Using the spin of an open shell in a 2-RDM bound: 7 electrons in 6 orbitals of the radical anion of vinyl acetate with its C4–C5 bond stretched to 3.05 Å

C₄H₆O₂⁻, the radical anion of vinyl acetate (SMILES C=COC(C)=O, with its heavy atoms numbered from the left), with its C4–C5 bond stretched from 1.51 to 3.05 Å. Bond lengths in Å: C4–O6 1.27. We keep 7 electrons in 6 atom-centred combinations of ROHF/6-31G* orbitals of the doublet, and freeze the other 40. They are 1 = sp(C4→O6), 2 = sp(O6→C4), 3 = p(C4), 4 = p(O6), 5 = sp(C4), 6 = sp(C5).

H = Σ h_pq E_pq + ½ Σ (pq|rs)(E_pq E_rs − δ_qr E_ps), where E_pq = a_p†a_q + b_p†b_q, and a and b annihilate up and down electrons. Our bounds are for this finite model, defined by these rounded integrals, with h_pq = h_qp, (pq|rs) = (qp|rs) = (rs|pq) and all others zero. Repulsion integrals under 2 were replaced by their mean field. All energies are in millihartree.
h11 = −2912, h22 = −3527, h33 = −2528, h44 = −2879, h55 = −2601, h66 = −1387, h12 = −720, h15 = −156, h16 = −7, h26 = −4, h34 = −135, h35 = 2, h36 = 3, h46 = −1, h56 = −57
(11|11) = 793, (11|22) = 596, (11|33) = 611, (11|44) = 458, (11|55) = 527, (11|66) = 182, (22|22) = 1106, (22|33) = 429, (22|44) = 799, (22|55) = 364, (22|66) = 158, (33|33) = 613, (33|44) = 362, (33|55) = 544, (33|66) = 190, (44|44) = 784, (44|55) = 307, (44|66) = 148, (55|55) = 656, (55|66) = 237, (66|66) = 609
(12|12) = 20, (13|13) = 70, (14|14) = 8, (15|15) = 35, (23|23) = 2, (24|24) = 90, (25|25) = 9, (34|34) = 7, (35|35) = 79, (56|56) = 2
(11|12) = 46, (11|15) = 20, (11|16) = 9, (11|25) = −5, (11|34) = 5, (11|56) = −2, (22|12) = 23, (22|15) = 32, (22|16) = 6, (22|25) = −61, (22|26) = −2, (22|34) = −2, (33|12) = 14, (33|15) = 12, (33|16) = 5, (33|25) = 9, (33|34) = −6, (33|56) = −2, (44|12) = 3, (44|15) = 28, (44|16) = 4, (44|25) = −41, (44|26) = −2, (44|34) = −9, (55|15) = −16, (55|16) = 3, (55|25) = 28, (55|34) = −13, (55|56) = 2, (66|15) = −8, (66|25) = 7, (66|34) = −2, (66|35) = −3, (66|56) = −10
(12|15) = 7, (12|25) = −2, (12|34) = 7, (13|14) = 14, (13|23) = 4, (13|24) = 23, (13|35) = 41, (14|23) = 3, (14|24) = 9, (14|35) = 9, (15|25) = −9, (15|34) = 5, (23|24) = 4, (23|35) = 4, (24|35) = 11, (24|45) = −5, (35|45) = −6

How cheaply can we narrow the window on the energy E of the lowest doublet, and how much comes from its spin alone? The variational 2-RDM (two-electron reduced density matrix) lower bound, or bootstrap, is a semidefinite program. Its unknowns are the one- and two-body moments (expectation values), and it minimizes ⟨H⟩ under conditions that the true state meets. The moments that it finds, the minimizer, need not be those of any state. They can be taken real, and averaged over spin rotations. For an open shell, averaging over rotations makes the program smaller but the bound weaker. We start with the sum rules ⟨N⟩ = 7, ⟨E_pq N⟩ = 7⟨E_pq⟩ and ⟨S²⟩ = ¾, and with ⟨O†O⟩ ≥ 0 for every O that removes two electrons (the P condition), adds two (Q) or moves one (G). Our plan from the start is to take the state with Sz = S in place of the average over rotations. In the first step we compare that with some cheap conditions, and then we set a target for the gap. At each later step we try further conditions, going on to larger ones, up to a limit, if none gains much. We shortlist them by their results, and from that list keep the cheapest that meets the target, or else the cheapest that gains at least nine tenths as much as the best.

For orbital 1, say, α1 = a1†a1, β1 = b1†b1, α1′ = 1 − α1, n1 = E11, m1 = 2 − n1, q1 = n1 − 1, S1 is its spin, and s1 projects on single occupation. A configuration lists the number of electrons in each orbital. The upper bound comes from a trial state, here the lowest doublet eigenvector, at −11700.137. Its main configurations, with their weights rounded down, are 110221 26.2%, 111121 21.1%, 021121 18.4%, 020221 14.0%, 200221 7.2%, 201121 3.5%. Numbers are computed in floating point unless they are called proved. Proved bounds are rounded outwards. Unproved energies and gains can be off by 1 in their last digit, as we round them so that they add up. Working uses the printed numbers, an expectation value given without working uses the unrounded moments, and a 0 may be a small number rounded.

Step 1. P, Q and G give −11705.188, which leaves a gap of 5.051. We show a few of the moments, rounded, in units of 10⁻⁴. We mostly pick ones that differ a lot from the trial state's, or that a test below depends on.
moment | meaning | trial state | minimizer
s3 | p(C4) singly occupied | 4650 | 4765
s4 | p(O6) singly occupied | 4649 | 4761
S1·S4 | spin correlation of sp(C4→O6) and p(O6) | −127 | −220
S2·S3 | spin correlation of sp(O6→C4) and p(C4) | −122 | −209
S3·S6 | spin correlation of p(C4) and sp(C5) | 23 | 183
S4·S6 | spin correlation of p(O6) and sp(C5) | −23 | −136
E65 | an electron from sp(C4) to sp(C5) | 2323 | 2426
Against the trial state, the minimizer changes the terms of H that move no electrons by −5.44. Among the others, it saves most on moving an electron from sp(C4) to sp(C5) (−1.41), then a pair from sp(C4) to p(C4) (−1.26), then an electron from sp(C4) to sp(C4→O6) (−1.11).

To find the numbered tests, we scan thousands of simple inequalities and equations at the minimizer, and pick a few that it breaks, favouring short ones with a large estimated gain.

Erdahl's T1 condition is ⟨O†O + OO†⟩ ≥ 0 for any sum O of products of three annihilators. The three-body terms cancel.
(1) This tests the amplitude for moving a pair from sp(C4) to p(C4) with the T1 operators u = a3b3a4, v = a3a4b4 and w = a4a5b5, writing (u,v) for ⟨u†v + vu†⟩.
(u,u) = ⟨α3β3α4 + α3′β3′α4′⟩ = ⟨1 − α3 − β3 − α4 + α3β3 + α3α4 + β3α4⟩ = 10000 − 2726 − 2726 − 7357 + 343 + 87 + 2425 = 46
(v,v) = ⟨α3α4β4 + α3′α4′β4′⟩ = ⟨1 − α3 − α4 − β4 + α3α4 + α3β4 + α4β4⟩ = 10000 − 2726 − 7357 − 7357 + 87 + 2425 + 4976 = 48
(w,w) = ⟨α4α5β5 + α4′α5′β5′⟩ = ⟨α4 − α4α5′ − α4β5′ + α5′β5′⟩ = 7357 − 313 − 264 + 94 = 6874
(u,v) = ⟨b4†b3 − b4†b3α3 − b4†b3α4⟩ = 4122 − 786 − 3343 = −7
(u,w) = ⟨a3†b3†b5a5⟩ = −608
(v,w) = ⟨−a3†b4†b5a5⟩ = −407
For O = 8u + 6v + w, (O,O) = 64(46) + 36(48) + 6874 + 96(−7) + 16(−608) + 12(−407) = −3738, which is impossible. The trial state gives 478.

(2) X = α1 + α2 + α3 + α4 − 2 takes integer values, so X(X − 1) ≥ 0.
⟨½X(X − 1)⟩ = ⟨3 − 2 α1 − 2 α2 − 2 α3 − 2 α4 + α1α2 + α1α3 + α1α4 + α2α3 + α2α4 + α3α4⟩ = −10, which is impossible. The trial state gives 4.9.

T2 is like T1, but for products of a creator followed by two annihilators. Braces limit O to some orbitals. Three sets in braces give the orbitals for each of O's three factors. Doublet or quartet limits O to that spin. We can ask that a few orbitals have a positive reduced density matrix, with only the electron numbers and spins that the other orbitals can complete. Its higher moments are new unknowns, shared with any other condition on those orbitals.
A condition's cost is its number of Lagrange multipliers: one for an equation or inequality, and r(r + 1)/2 for each spin block with r rows, which makes 2034 for P, Q and G. Its least eigenvalue is that of its matrix at the current minimizer, in the moments' units, with a row for each distinct product of operators. Its gain is the rise in the bound when we add it and solve again. A density matrix has a row for each allowed state. Higher moments are chosen to make the least eigenvalue as large as possible, even where kept conditions share them.
Instead of averaging over rotations, we can take the member |ψ⟩ of the multiplet with Sz = S. Its up and down moments are then separate unknowns, the sum rules say that N↑ − 4, N↓ − 3 and S₊ = Σ a_p†b_p annihilate it, and each block has one change in Sz instead of one spin.
To search for good orbitals for a type of condition, we estimate the gains of many choices, solve with up to three of the most promising, and list the best. Other candidates may just take the orbitals of a numbered test. In all we solve with 14 conditions, and list 8.
condition | cost | least eigenvalue | gain
(1) with any coefficients | 6 | −36 | 0.289
(1) for every choice of orbitals | 120 | – | 0.287
density matrices of {1,2,5}, {3,4,5} and {3,5,6} | 312 | −3.0 | 1.415
T2 on {1,2,5}†{3,4}{1,2,5} | 837 | −19 | 0.644
density matrix of {1,2,3,4} | 846 | −0.59 | 1.010
T1 on {1,2,3,4,5} | 875 | −45 | 1.812
doublet T2 on {1,2,3,5,6}†{3,4,5}{3,4,5} | 1035 | −103 | 0.762
P, Q and G for Sz = S | 5772 | – | 1.881
Taking Sz = S gains most in this table, but we put a low cap on the others' cost. Adding all of T1 instead would gain 3.190 at a cost of 2695. As planned, we take Sz = S from now on, and the gap falls to 3.170. We set a target of 0.4.

Step 2.
moment | meaning | trial state | minimizer
m5q6 | holes in sp(C4) times excess electrons in sp(C5) | 584 | 696
α3 − β3 | spin density of p(C4) | 71 | 184
α6 − β6 | spin density of sp(C5) | 9403 | 9318
S4·S6 | spin correlation of p(O6) and sp(C5) | −23 | −69
E15 | an electron from sp(C4) to sp(C4→O6) | 244 | 258

(3) X = α6 + β6 − β5′ takes integer values, so X(X − 1) ≥ 0.
⟨½X(X − 1)⟩ = ⟨β5′ − β5′α6 − β5′β6 + α6β6⟩ = 697 − 692 − 650 + 640 = −5, which is impossible. The trial state gives 9.9. Mixing in 5/14.9 ≈ 34% of the trial state would repair it, so alone it can close at most that much of the gap.

(4) This tests the amplitude for moving a pair from sp(C4) to p(C4) with the T1 operators u = a5b5b6, v = b1a5b6 and w = a3b3b6.
(u,u) = ⟨α5β5β6 + α5′β5′β6′⟩ = ⟨β6 + α5′β5′ − α5′β6 − β5′β6⟩ = 659 + 82 − 51 − 650 = 40
(v,v) = ⟨β1α5β6 + β1′α5′β6′⟩ = ⟨α5′ − β1α5′ + β1β6 − α5′β6⟩ = 100 − 43 + 262 − 51 = 268
(w,w) = ⟨α3β3β6 + α3′β3′β6′⟩ = ⟨1 − α3 − β3 − β6 + α3β3 + α3β6 + β3β6⟩ = 10000 − 2791 − 2607 − 659 + 337 + 294 + 201 = 4775
(u,v) = ⟨b1†b5α5′ − b1†b5β6⟩ = −7 − 39 = −46
(u,w) = ⟨a3†b3†b5a5⟩ = −565
(v,w) = ⟨−a3†b3†b1a5⟩ = 29
For O = 9u + v + w, (O,O) = 81(40) + 268 + 4775 + 18(−46) + 18(−565) + 2(29) = −2657, which is impossible. The trial state gives 358.

Spin-resolved P, Q and G count only the part of O|ψ⟩ whose spin equals its Sz = M ≥ 0. With O′ = [S₊, O] and O″ = [S₊, O′], its squared norm is ⟨O†O⟩ − ⟨O′†O′⟩/(2M + 2) + ⟨O″†O″⟩/(2(2M + 2)(2M + 3)). The quadrupole sum rules say that all two-body operators of spin 2 have zero expectation in a doublet.
We solve with 16 conditions, and list 12.
condition | cost | least eigenvalue | gain
(3) alone | 1 | – | 0.006
(4) with any coefficients | 6 | −33 | 0.264
density matrix of {5,6} | 26 | – | 0.006
T1 on {3,5,6} | 92 | −30 | 0.218
T2 on {1,2} | 116 | 6.1 | 0.000
quadrupole sum rules | 120 | – | 0.233
T1 on {6}{3,5}{1,3,5} | 144 | −33 | 0.267
density matrix of {1,2,5} | 218 | – | 0.479
T1 on {1,2}{3,4}{1,2,5} | 548 | −24 | 0.683
spin-resolved Q | 786 | −2.7 | 0.022
spin-resolved P | 786 | −1.1 | 0.004
spin-resolved G | 3294 | −10 | 0.144
We keep T1 on {1,2}{3,4}{1,2,5}, and the gap falls to 2.487.

Step 3.
moment | meaning | trial state | minimizer
s3 | p(C4) singly occupied | 4650 | 4722
α3 − β3 | spin density of p(C4) | 71 | 155
α6 − β6 | spin density of sp(C5) | 9403 | 9329
S1·S4 | spin correlation of sp(C4→O6) and p(O6) | −127 | −168
E15 | an electron from sp(C4) to sp(C4→O6) | 244 | 257

(5) This tests the amplitude for moving a pair from sp(C4) to p(C4) with the T1 operators u = a3b3b4, v = b3a4b4 and w = b4a5b5.
(u,u) = ⟨α3β3β4 + α3′β3′β4′⟩ = ⟨1 − α3 − β3 − β4 + α3β3 + α3β4 + β3β4⟩ = 34
(v,v) = ⟨β3α4β4 + β3′α4′β4′⟩ = ⟨1 − β3 − α4 − β4 + β3α4 + β3β4 + α4β4⟩ = 37
(w,w) = ⟨β4α5β5 + β4′α5′β5′⟩ = ⟨β4 − β4α5′ − β4β5′ + α5′β5′⟩ = 6937
(u,v) = ⟨a4†a3 − a4†a3β3 − a4†a3β4⟩ = 2
(u,w) = ⟨a3†b3†b5a5⟩ = −541
(v,w) = ⟨−a4†b3†b5a5⟩ = −365
For O = 9u + 6v + w, (O,O) = 81(34) + 36(37) + 6937 + 108(2) + 18(−541) + 12(−365) = −2879, which is impossible. The trial state gives 484.

(6) In a doublet, the spins of sp(O6→C4) and sp(C5) are correlated equally along every axis, since 3 S2z S6z − S2·S6 has spin 2, which can't couple ½ to ½.
⟨3 S2z S6z − S2·S6⟩ = ⟨½ α2α6 − ½ β2α6 − ½ α2β6 + a2†b6†b2a6 + ½ β2β6⟩ = ½(6219) − ½(6195) − ½(405) + (−17) + ½(390) = −12.5, which is impossible.

T2′ extends T2 by letting each of its two squares add its own single annihilators, on any of the same orbitals, to O.
We solve with 20 conditions, and list 12. From a long list like this one we also drop some at random, but never the best of all.
condition | cost | least eigenvalue | gain
T2 on {1,2} | 116 | 9.9 | 0.000
(5) for every choice of orbitals | 120 | – | 0.144
quadrupole sum rules | 120 | – | 0.148
density matrix of {1,2,5} | 218 | – | 0.285
density matrix of {3,4,5} | 218 | – | 0.253
spin-resolved P | 786 | −0.35 | 0.006
spin-resolved Q | 786 | −1.7 | 0.019
density matrices of {1,2,4}, {1,2,5}, {3,4,5} and {3,5,6} | 872 | – | 0.683
T2 on {3,4,5} | 1422 | −18 | 0.115
T1 on {1,2,3,5,6} | 2660 | −29 | 0.634
spin-resolved G | 3294 | −4.2 | 0.111
T2′ on {3,4,5}†{3,5}{3,4,5,6} | 3780 | −31 | 0.242
We keep the density matrices of {1,2,4}, {1,2,5}, {3,4,5} and {3,5,6}, and the gap falls to 1.804.

Step 4.
moment | meaning | trial state | minimizer
m5q6 | holes in sp(C4) times excess electrons in sp(C5) | 584 | 625
α3 − β3 | spin density of p(C4) | 71 | 134
α6 − β6 | spin density of sp(C5) | 9403 | 9356
S4·S6 | spin correlation of p(O6) and sp(C5) | −23 | −42
E65 | an electron from sp(C4) to sp(C5) | 2323 | 2362
Against the trial state, the minimizer changes the terms of H that move no electrons by −2.19. Among the others, it saves most on moving an electron from sp(C4) to sp(C5) (−0.53), then an electron from sp(C4) to sp(C4→O6) (−0.52), then two electrons from sp(C4→O6) and sp(C4) to p(C4) (−0.36).

(7) This tests the amplitude for moving an electron from sp(C4) to sp(O6→C4) with the T1 operators u = b1b2b3, v = b3b5b6, w = b1b2b4 and x = b1b3b5.
(u,u) = ⟨β1β2β3 + β1′β2′β3′⟩ = ⟨1 − β1 − β2 − β3 + β1β2 + β1β3 + β2β3⟩ = 12
(v,v) = ⟨β3β5β6 + β3′β5′β6′⟩ = ⟨β5′ − β3β5′ + β3β6 − β5′β6⟩ = 4
(w,w) = ⟨β1β2β4 + β1′β2′β4′⟩ = ⟨1 − β1 − β2 − β4 + β1β2 + β1β4 + β2β4⟩ = 4
(x,x) = ⟨β1β3β5 + β1′β3′β5′⟩ = ⟨β5′ + β1β3 − β1β5′ − β3β5′⟩ = 1055
(u,v) = ⟨b1†b2†b6b5⟩ = 3
(u,w) = ⟨−b4†b3 + b4†b3β1 + b4†b3β2⟩ = −4
(u,x) = ⟨b2†b5 − b2†b5β1 − b2†b5β3⟩ = 95
(v,w) = 0
(v,x) = ⟨b6†b1β3 − b6†b1β5′⟩ = −35
(w,x) = ⟨b2†b4†b5b3⟩ = −52
For O = 7u − 7v − 3w − x, (O,O) = 49(12) + 49(4) + 9(4) + 1055 − 98(3) − 42(−4) − 14(95) + 42(0) + 14(−35) + 6(−52) = −383, which is impossible. The trial state gives 171.

(8) In a doublet, the spins of sp(O6→C4) and sp(C4) are correlated equally along every axis, since S2·S5 − 3 S2z S5z has spin 2, which can't couple ½ to ½.
⟨S2·S5 − 3 S2z S5z⟩ = ⟨½ α2α5′ − ½ β2α5′ − ½ α2β5′ − a2†b5†b2a5 + ½ β2β5′⟩ = ½(57) − ½(47) − ½(420) − 8 + ½(405) = −10.5, which is impossible.

We solve with 10 conditions, and list 9.
condition | cost | least eigenvalue | gain
quadrupole sum rules | 120 | – | 0.106
density matrix of {1,5,6} | 218 | – | 0.060
spin-resolved P | 786 | −1.0 | 0.002
spin-resolved Q | 786 | −2.0 | 0.022
T1 on {1,5}{3,4}{2,5,6} | 1166 | −11 | 0.179
T1 on {1,2,3,4,5} | 2660 | −12 | 0.349
T1 on {1,2,3,5,6} | 2660 | −11 | 0.178
spin-resolved G | 3294 | −3.2 | 0.069
T1 on {2,4,5}{2,3,4,5}{1,3,4,5,6} | 4694 | −12 | 0.602
We keep T1 on {2,4,5}{2,3,4,5}{1,3,4,5,6}, and the gap falls to 1.202.

Step 5.
moment | meaning | trial state | minimizer
α3 − β3 | spin density of p(C4) | 71 | 96
α6 − β6 | spin density of sp(C5) | 9403 | 9374
S1·S6 | spin correlation of sp(C4→O6) and sp(C5) | −7 | −20
S2·S6 | spin correlation of sp(O6→C4) and sp(C5) | 8 | 21
E15 | an electron from sp(C4) to sp(C4→O6) | 244 | 257

(9) In a doublet, the spins of sp(C4) and sp(C5) are correlated equally along every axis, since S5·S6 − 3 S5z S6z has spin 2, which can't couple ½ to ½.
⟨S5·S6 − 3 S5z S6z⟩ = ⟨½ α5′α6 − ½ β5′α6 − ½ α5′β6 − a5†b6†b5a6 + ½ β5′β6⟩ = ½(84) − ½(667) − ½(7) − 8 + ½(601) = −2.5, which is impossible.

We solve with 15 conditions, and list 12.
condition | cost | least eigenvalue | gain
quadrupole sum rules | 120 | – | 0.056
density matrix of {1,2,6} | 218 | – | 0.032
T1 on {1,3,5,6} | 620 | −2.1 | 0.008
spin-resolved Q | 786 | −1.6 | 0.013
spin-resolved P | 786 | −0.55 | 0.000
density matrices of {1,2,3}, {1,2,6}, {1,3,4} and {1,3,5} | 872 | – | 0.064
T1 on {1,2,3,4,5} | 2660 | −2.7 | 0.054
spin-resolved G | 3294 | −1.9 | 0.040
all of T1 | 8610 | −6.5 | 0.330
T2 on {3,4,5}†{1,2,3,4,5}{1,2,3,4,5} | 12060 | −2.2 | 0.028
T2 on {1,2,3,4,5}†{1,3,4}{1,2,3,4,5} | 24720 | −6.0 | 0.267
T2 on {1,2,3,4,5}†{1,2,3,4,5}{1,2,3,4,5,6} | 68450 | −10 | 0.777
We keep T2 on {1,2,3,4,5}†{1,2,3,4,5}{1,2,3,4,5,6}, and the gap falls to 0.425.

We stop here, as the conditions have grown too costly.

The bound falls short of the target. All three spin-resolved conditions and the quadrupole sum rules, in place of our additions, would leave 2.770. Leaving out each addition in turn would lose 0.000, 0.004, 0.003 and 0.777. For comparison, P, Q and G for Sz = S would leave 0.959 with all of T1 at a cost of 8610, or 0.064 with all of T2′ at a cost of 109632.

For the conditions that we kept, the Lagrange multipliers write H as a constant plus terms with nonnegative expectation values (a sum-of-squares certificate, too long to print). Rounding them and the trial state, checking in exact arithmetic and rounding the result outwards proves −11700.563 ≤ E ≤ −11700.137.
Evaluating the certificate in the trial state shows where the remaining gap is, rounded so as to add up: 0.004 in P, 0.036 in Q, 0.162 in G, 0.020 in the density matrices of {1,2,4}, {1,2,5}, {3,4,5} and {3,5,6}, 0.007 in T1 on {2,4,5}{2,3,4,5}{1,3,4,5,6} and 0.196 in T2 on {1,2,3,4,5}†{1,2,3,4,5}{1,2,3,4,5,6}. The other condition has under 0.001.